Building Bazley's bound for ¹Σg⁺, ³Σu⁺ and ¹Σu⁺ in Ne₂¹⁸⁺ at R = 0.12 bohr

Two electrons move in the continuum around fixed nuclei: Ne(1) and Ne(2) are a distance R apart, where R = 0.12. In atomic units Ĥ = h₁ + h₂ + 1/r₁₂, with h = −∇²/2 − 10/r_Ne(1) − 10/r_Ne(2). Energies omit the nuclear repulsion, 100/0.12 ≈ 833.333. The point group is D∞h, of whose rotations about the z axis only multiples of 45° are used to sort the states. In each of the sectors ¹Σg⁺ (totally symmetric), ³Σu⁺ (transforming like z) and ¹Σu⁺, the levels are E₀ ≤ E₁ ≤ …, with each multiplet counted once. Which configurations carry the lower bound on E₀?

Bounds are rounded outwards (lower ones down, upper ones up). Gaps and percentages come from the printed numbers.

The states of h below −10.3 are counted by the eigenvalues above 1 of its Birman–Schwinger kernel. Expanding that in 1300 Sturmians, with a bound on the rest, shows that eigenvalue number 31 is at most 0.91, so there are only 30: 6×σg + 4×σu + 4×πu + 2×πg + 2×δg + δu + φu. Gaussian orbitals |i⟩ approximate those, and 2×σu + 2×πu + δg + πg + 2×σg more, marked °, allow for correlation. Bounds on their residuals prove h ≥ Σ eᵢ|i⟩⟨i| − 10.3(1 − P), where P projects on all 42. These are the main ones used below, with their radius about the centre of charge and their e:

orbital | √⟨r²⟩ | e
1σg | 0.124 | −136.233
1σu | 0.233 | −58.862
1πu | 0.296 | −46.540
2σg | 0.395 | −40.829
2σu | 0.61 | −24.438
3σg | 0.55 | −22.659
4σg | 0.82 | −19.369
3σu | 1.1 | −13.382
6σg | 1.4 | −11.266
5σu° | 0.70 | −4.514
3πg° | 0.42 | 2.775
7σg° | 0.40 | 4.054
8σg° | 0.48 | 6.421
6σu° | 0.19 | 81.834

Without repulsion a configuration has its bare energy, the sum of its e. A state with an electron outside P is only known to lie above −136.233 − 10.3 = −146.533, a ceiling on every bound from these orbitals. Bazley's projection restores part of the repulsion: by Cauchy–Schwarz, 1/r₁₂ is at least the operator that is (Q r₁₂ Q)⁻¹ on a set Q of configurations and 0 elsewhere, so that replacement lowers every level. A bound is set either by an eigenvalue of the matrix inside Q or by something left outside. Q starts from the lowest configuration. Each later step adds the lowest one outside if that holds the bound down, and otherwise the one that gains most at that step. The first few give a certificate: with their bare energies D on a diagonal and a rounded matrix M ≥ Q r₁₂ Q, completing squares in D + M⁻¹ − x leaves as many negative ones as there are eigenvalues below x. That is done with the exact M⁻¹ and shown rounded, without terms under 0.0005, and rounding M and x can leave it a little below the table's row for the same configurations. The conclusions use each table's last row, and not these short certificates.

¹Σg⁺ has 8·9/2 (σg⊗σg) + 6·7/2 (σu⊗σu) + 6·7/2 (πu⊗πu) + 3·4/2 (πg⊗πg) + 3·4/2 (δg⊗δg) + 1·2/2 (δu⊗δu) + 1·2/2 (φu⊗φu) = 92 configurations. From above, 128 correlated Gaussians give −264.2566, which leaves 8.2094 to recover from bare (1σg)².

added to Q | its bare energy | bound set by | E₀ ≥ | recovered
(1σg)² | −136.233 − 136.233 = −272.466 | Q's matrix | −266.184 | 76.5%
1σg 2σg | −136.233 − 40.829 = −177.062 | Q's matrix | −265.989 | 78.9%
1σg 8σg° | −136.233 + 6.421 = −129.812 | Q's matrix | −265.804 | 81.2%
1σg 4σg | −136.233 − 19.369 = −155.602 | Q's matrix | −265.684 | 82.6%
1σg 6σg | −136.233 − 11.266 = −147.499 | Q's matrix | −265.536 | 84.4%
(1σu)² | −58.862 − 58.862 = −117.724 | Q's matrix | −265.485 | 85.0%
1σu 6σu° | −58.862 + 81.834 = 22.972 | Q's matrix | −265.443 | 85.5%
all 92 |  | Q's matrix | −264.837 | 92.9%

For the first three, with x = −265.848:

rows of M | rows of M⁻¹, to four decimals | diagonal of D + M⁻¹ − x
0.160  −0.043  −0.031 | 6.6311  0.8680  0.7629 | 0.0131
−0.043  0.383  −0.062 | 0.8680  2.8040  0.5905 | 91.5900
−0.031  −0.062  0.340 | 0.7629  0.5905  3.1184 | 139.1544

The quadratic form is about 139.154(v₃ + 0.005v₁ + 0.004v₂)² + 91.587(v₂ + 0.009v₁)² + 0.0007v₁². Outside Q nothing is below 1σg 3σg at −158.892, so E₀ ≥ −265.848, against the table's −265.804.

³Σu⁺ has 8·6 (σg⊗σu) + 6·3 (πu⊗πg) + 3·1 (δg⊗δu) = 69 configurations. From above, 128 correlated Gaussians give −190.6558, which leaves 4.4392 to recover from bare 1σg 1σu.

added to Q | its bare energy | bound set by | E₀ ≥ | recovered
1σg 1σu | −136.233 − 58.862 = −195.095 | Q's matrix | −191.319 | 85.1%
1σg 2σu | −136.233 − 24.438 = −160.671 | Q's matrix | −191.227 | 87.1%
1σu 2σg | −58.862 − 40.829 = −99.691 | Q's matrix | −191.167 | 88.5%
1σg 5σu° | −136.233 − 4.514 = −140.747 | Q's matrix | −191.124 | 89.5%
1σg 3σu | −136.233 − 13.382 = −149.615 | Q's matrix | −191.059 | 90.9%
1σg 6σu° | −136.233 + 81.834 = −54.399 | Q's matrix | −191.008 | 92.1%
1σu 8σg° | −58.862 + 6.421 = −52.441 | Q's matrix | −190.982 | 92.7%
all 69 |  | Q's matrix | −190.733 | 98.3%

For the first three, with x = −191.187:

rows of M | rows of M⁻¹, to four decimals | diagonal of D + M⁻¹ − x
0.266  −0.062  −0.045 | 3.9150  0.4012  0.3668 | 0.0070
−0.062  0.583  0.024 | 0.4012  1.7601  −0.0533 | 32.2761
−0.045  0.024  0.454 | 0.3668  −0.0533  2.2418 | 93.7378

The quadratic form is about 93.738(v₃ + 0.004v₁ − 0.001v₂)² + 32.276(v₂ + 0.012v₁)² + 0.0006v₁². Outside Q nothing is below 1σg 3σu at −149.615, so E₀ ≥ −191.187, against the table's −191.167.

¹Σu⁺ has 8·6 (σg⊗σu) + 6·3 (πu⊗πg) + 3·1 (δg⊗δu) = 69 configurations. From above, 256 correlated Gaussians give −188.7779, which leaves 6.3171 to recover from bare 1σg 1σu.

added to Q | its bare energy | bound set by | E₀ ≥ | recovered
1σg 1σu | −136.233 − 58.862 = −195.095 | Q's matrix | −190.430 | 73.8%
1σg 2σu | −136.233 − 24.438 = −160.671 | Q's matrix | −190.213 | 77.3%
1σg 5σu° | −136.233 − 4.514 = −140.747 | Q's matrix | −190.073 | 79.5%
1σg 3σu | −136.233 − 13.382 = −149.615 | Q's matrix | −189.872 | 82.7%
1σg 6σu° | −136.233 + 81.834 = −54.399 | Q's matrix | −189.599 | 87.0%
1σu 7σg° | −58.862 + 4.054 = −54.808 | Q's matrix | −189.546 | 87.8%
1πu 3πg° | −46.540 + 2.775 = −43.765 | Q's matrix | −189.507 | 88.5%
all 69 |  | Q's matrix | −189.208 | 93.2%

For the first three, with x = −190.093:

rows of M | rows of M⁻¹, to four decimals | diagonal of D + M⁻¹ − x
0.215  −0.076  −0.044 | 5.0261  0.7546  0.5284 | 0.0241
−0.076  0.579  −0.104 | 0.7546  1.8993  0.4069 | 31.3213
−0.044  −0.104  0.567 | 0.5284  0.4069  1.8793 | 51.2253

The quadratic form is about 51.225(v₃ + 0.010v₁ + 0.008v₂)² + 31.318(v₂ + 0.024v₁)² + 0.0006v₁². Outside Q nothing is below 1σg 3σu at −149.615, so E₀ ≥ −190.093, against the table's −190.073.

Taking out of the full Q every configuration with an orbital of one symmetry lowers the bounds by:

orbitals | ¹Σg⁺ | ³Σu⁺ | ¹Σu⁺
σg | 7.629 (to bare (1σg)²) | 4.362 (to bare 1σg 1σu) | 5.887 (to bare 1σg 1σu)
σu | 0.326 | 4.362 (to bare 1σg 1σu) | 5.887 (to bare 1σg 1σu)
πu | 0.297 | 0.057 | 0.150
πg | 0.012 | 0.057 | 0.150
δg | 0.006 | under 0.001 | under 0.001
δu | under 0.001 | under 0.001 | under 0.001
φu | under 0.001 | unused | unused

The full bounds took 17 s. In the vector that attains each (uncertified), the slack comes from the projected repulsion and from replacing h by e. Those two parts reach from the unrounded bound up to that vector's own true energy, and so need not add up to the gap to the Gaussians' upper bound. That gap is also given relative to the ionization energy (the ion's ground energy, from a separate trial function, less this level's upper bound: −136.231 + 264.256 = 128.025 for ¹Σg⁺, −136.231 + 190.655 = 54.424 for ³Σu⁺, −136.231 + 188.777 = 52.546 for ¹Σu⁺).

sector | leading weights | true − projected repulsion | ⟨h₁ + h₂⟩ − bare | gap
¹Σg⁺ | (1σg)² 0.999, 1σg 2σg 0.00023, 1σg 8σg° 0.00010 | 8.1450 − 7.5648 = 0.5802 | 0.0139 | 0.5804 (0.45%)
³Σu⁺ | 1σg 1σu 0.999, 1σg 2σu 0.00047, 1σg 5σu° 0.00010 | 4.3962 − 4.3236 = 0.0726 | 0.0085 | 0.0772 (0.14%)
¹Σu⁺ | 1σg 1σu 0.997, 1σg 2σu 0.0017, 1σg 5σu° 0.00047 | 6.1971 − 5.7603 = 0.4368 | 0.0122 | 0.4301 (0.82%)